Certifying the spin gap of a C₁₁H₁₁ cation with one pentagon in the Hubbard model

The neutral parent is C₁₁H₁₁, with the SMILES [CH2]C(=C)C1=CC(=C)C(=C)C1=C. Its 11 carbons, numbered in that order, have one π orbital each, and the 11 bonds are 1–2–3, 4–5–6–7, 8–9, 10–11, 2–4, 4–10, 6–8 and 8–10. The Hamiltonian is H = −t Σ hᵢⱼ + U Σ nᵢ↑nᵢ↓, where hᵢⱼ = Σσ (c†ᵢσ cⱼσ + h.c.) hops along a bond. Here t = 1 and U = 2, so energies are in units of t.

For 10 π electrons in this finite lattice model, E(S) is the lowest energy with total spin S. Which spin lies lowest, and by how much?

Bounds are rounded outwards (lower ones down, upper ones up). Gaps and ratios come from the rounded numbers.

The Hückel levels are −2.395, −1.695, −1.217, −0.853, −0.346, 0, 0.407, 0.578, 1.331, 2.022 and 2.168, so 10 free electrons close a shell below a gap of 0.346. Atom by atom, the frontier orbitals are (0.16, 0.05, 0.16, −0.29, −0.33, 0.18, 0.53, −0.14, −0.40, 0.17, 0.49) at −0.346 and (0.71, 0, −0.71, 0, 0, 0, 0, 0, 0, 0, 0) at 0. The table has the first four of the six possible spins.

S | multiplets | free electrons | E(S) ≤ (Lanczos vector)
0 | 60,984 | −13.01 | −9.1867
1 | 98,010 | −12.67 | −9.2184
2 | 45,375 | −11.41 | −8.3926
3 | 8,470 | −9.61 | −7.3792

The trial states suggest Δ = E(0) − E(1) ≈ 0.0317, but a positive lower bound on Δ needs a lower bound on E(0) above −9.2184. We minimize ⟨H⟩ over moments for which ⟨A†B⟩ is a positive semidefinite matrix, and verify the dual solution in interval arithmetic. The sector enters as ⟨A†Z⟩ = 0 for Z = Σnᵢ − 10 and the total Sᶻ − S and S⁺, which annihilate a multiplet's top state. Moments are averaged over the symmetry (1↔3). Rung 0 draws A and B from 1, cᵢσ, nᵢ, nᵢ↑nᵢ↓, cᵢ↑cᵢ↓ and the spins Sᵢ, and each later rung adds a family, all together with adjoints, spin-rotated images and i ↔ j.

rung | added | moments | seconds | E(0) ≥ | E(1) ≥ | Δ ≥ | Δ ≤
0 | – | 341 and 625 | 0.8 | −13.0088 | −12.6669 | −3.7904 | 3.4802
1 | nᵢ↓cᵢ↑ on the 11 atoms | 478 and 899 | 1.1 | −9.9552 | −9.7282 | −0.7368 | 0.5415
2 | Sᶻᵢcⱼ↑ + S⁻ᵢcⱼ↓ on the 11 bonds | 971 and 1928 | 6.1 | −9.6030 | −9.4458 | −0.3846 | 0.2591
3 | nᵢcⱼ↑ on the 11 bonds | 1726 and 3467 | 32 | −9.5648 | −9.4044 | −0.3464 | 0.2177

No rung proves Δ > 0: the last leaves 0.3781 between the bounds on E(0), which is 12 times the expected gap. The differences of each rung's two lower bounds, −0.2270, −0.1572 and −0.1604 from rung 1 on, are only estimates, and rungs 1, 2 and 3 have the sign opposite to the trial states'.

Fixing Sᶻ = 0 alone could never prove this order, since the triplet has such a component too. At rung 2 the bound with no condition on the spin is −9.6034, against −9.6030 for S = 0.

Some uncertified moments at rung 3, beside the symmetry-averaged trial states', are:

moment | S = 0, optimum | S = 0, trial | S = 1, optimum | S = 1, trial
⟨Sᶻ₁⟩ | 0.000 | 0.000 | 0.278 | 0.303
⟨Sᶻ₂⟩ | 0.000 | 0.000 | −0.038 | −0.061
⟨Sᶻ₄⟩ | 0.000 | 0.000 | 0.048 | 0.046
⟨Sᶻ₅⟩ | 0.000 | 0.000 | 0.077 | 0.059
⟨Sᶻ₆⟩ | 0.000 | 0.000 | −0.012 | −0.025
⟨Sᶻ₇⟩ | 0.000 | 0.000 | 0.174 | 0.205
⟨Sᶻ₈⟩ | 0.000 | 0.000 | 0.005 | 0.001
⟨Sᶻ₉⟩ | 0.000 | 0.000 | 0.066 | 0.046
⟨h₁₂⟩ | 1.181 | 1.191 | 1.139 | 1.170
⟨h₂₄⟩ | 0.815 | 0.778 | 0.865 | 0.799
⟨h₄₅⟩ | 1.235 | 1.385 | 1.138 | 1.204
⟨h₄,₁₀⟩ | 0.871 | 0.767 | 0.876 | 0.869
⟨h₅₆⟩ | 0.977 | 0.869 | 1.008 | 1.005
⟨h₆₇⟩ | 1.337 | 1.470 | 1.289 | 1.307
⟨h₆₈⟩ | 0.782 | 0.715 | 0.784 | 0.743
⟨h₈₉⟩ | 1.448 | 1.540 | 1.424 | 1.503
electrons per orbital at −0.853 | 1.859 | 1.865 | 1.772 | 1.878
electrons per orbital at −0.346 | 1.261 | 1.794 | 1.047 | 0.983
electrons per orbital at 0.000 | 0.728 | 0.117 | 0.954 | 1.000
electrons per orbital at 0.407 | 0.137 | 0.149 | 0.184 | 0.094

For other values of U the first rungs give these lower bounds on Δ.

U | E(1) ≤ | E(0) ≤ | difference | rung 1 | rung 2
1 | −10.747 | −10.873 | −0.126 | −0.418 | −0.253
4 | −7.122 | −7.090 | 0.032 | −1.272 | −0.641
8 | −5.112 | −5.095 | 0.017 | −1.740 | −0.850
16 | −3.786 | −3.781 | 0.005 | −1.909 | −0.892